Bosons at fillings 2/3, 3/2 and 6 of the lowest Landau level, with Yukawa repulsion and a contact force

Spinless bosons on the infinite plane are confined to the lowest Landau level, with ν particles per flux quantum. Lengths are in magnetic lengths. The pair potential is v(r) = 2 exp(−0.3r)/r, with transform v̂(k) = 2 × 2π/√(k² + 0.09). A contact force adds the pseudopotential V₀ = 1. We bound ε, the least interaction energy per particle less the uniform mean field, in this projected model.

Bounds are rounded outwards: lower ones and their terms down, and upper ones (the trial states' energies) up. Gaps and percentages come from the printed numbers.

The guiding centres Rⱼ have a structure factor s = ⟨|Σⱼ exp(ik·Rⱼ)|²⟩/N ≥ 0, averaged over angles and without the mean density's peak. Write x = k² and [f] = ∫s f exp(−x/2) dx. A particle has on average aₘ = 2ν − 2(−1)ᵐ + [Lₘ] ≥ 0 partners of relative angular momentum m, with Laguerre's Lₘ(x). The statistics make aₘ = 0 for odd m. With U = 1 + v̂/(4π), ε = ε₀ + [U]/2, where ε₀ = −½∫U exp(−x/2) dx = −2.002, rounded down. Since s ≥ 0, any W ≤ U has [W] ≤ [U]. A certificate is a W whose moment the constraints bound from below. Interval arithmetic proves each inequality for all x > 0.

ν = 2/3.
W = 1.57L₀ + 0.04L₁ = 1.61 − 0.04x ≤ U

x | 0.5 | 1 | 2 | 4 | 6 | 10 | 15
U | 2.302 | 1.958 | 1.692 | 1.494 | 1.405 | 1.315 | 1.257
W | 1.590 | 1.570 | 1.530 | 1.450 | 1.370 | 1.210 | 1.010

So [W] = 3.06 − 3.22ν + 1.57a₀, and ε ≥ −2.002 + 0.456 = −1.546.

ν = 3/2.
W = −0.248L₁ + 0.034L₃ = −0.214 + 0.146x + 0.102x²/2 − 0.034x³/6 ≤ U

x | 0.5 | 1 | 2 | 4 | 7.4 | 10 | 15
U | 2.302 | 1.958 | 1.692 | 1.494 | 1.365 | 1.315 | 1.257
W | −0.129 | −0.023 | 0.237 | 0.823 | 1.363 | 0.679 | −5.674

So [W] = 0.428 + 0.428ν, and ε ≥ −2.002 + 0.535 = −1.467.

ν = 6. Use the same certificate.

So [W] = 0.428 + 0.428ν, and ε ≥ −2.002 + 1.498 = −0.504.

From above, a condensate with one vortex in each cell of area 2π has ε = νΣU(G²) exp(−G²/2), over nonzero reciprocal vectors. The triangular lattice's first shells, of six each, have G² = 4π/√3 times 1, 3 and 4, where U = 1.369, 1.214 and 1.185. The table sums all shells, unrounded. Laughlin's 1/p state has aₘ = 0 for m < p, so its energy is at most the largest that the constraints then allow.

State | ν = 2/3 | ν = 3/2 | ν = 6
triangular vortex lattice | 0.15 | 0.33 | 1.32
square vortex lattice | 0.17 | 0.38 | 1.51
domains of Laughlin's 1/2 and a vortex lattice | 0.03 (lattice at ν = 3/4) | 1.03 (lattice at ν = 7/4) | –

Optimized lower bounds follow, first from the pair constraints up to a given m, and last with one group of them left out.

Constraints | ν = 2/3 | ν = 3/2 | ν = 6 | Time
s ≥ 0 alone | −2.01 | −2.01 | −2.01 | –
m ≤ 1 | −1.54 | −2.01 | −2.01 | 0.02 s
m ≤ 3 | −1.54 | −1.47 | −0.51 | 0.03 s
m ≤ 5 | −1.54 | −1.42 | −0.44 | 0.04 s
m ≤ 7 | −1.54 | −1.42 | −0.44 | 0.04 s
m ≤ 11 | −1.54 | −1.40 | −0.43 | 0.05 s
m ≤ 15 | −1.54 | −1.40 | −0.43 | 0.09 s
m ≤ 19 | −1.54 | −1.40 | −0.43 | 0.09 s
m ≤ 19 without the statistics' zeros | −1.54 | −2.01 | −2.01 | –
m ≤ 19 without aₘ ≥ 0 | −1.64 | −1.46 | −0.48 | –

With gaps relative to |ε₀|:
At ν = 2/3, −1.54 ≤ ε ≤ 0.03 (78%).
At ν = 3/2, −1.40 ≤ ε ≤ 0.33 (86%).
At ν = 6, −0.43 ≤ ε ≤ 1.32 (87%).

The first amplitudes at the relaxations' optima are uncertified, and 0 means under 0.0005.

m | 0 | 2 | 4 | 6
pseudopotential Vₘ | 2.30 | 0.281 | 0.147 | 0.0931
ν = 2/3: aₘ with pair constraints | 0 | 4.84 | 1.55 | 0
ν = 3/2: aₘ with pair constraints | 1.87 | 10.47 | 0 | 8.32
in the best trial state | 3.48 | 9.20 | 0 | 12.86
ν = 6: aₘ with pair constraints | 12.30 | 38.12 | 0 | 46.07
in the best trial state | 13.92 | 36.79 | 0 | 51.43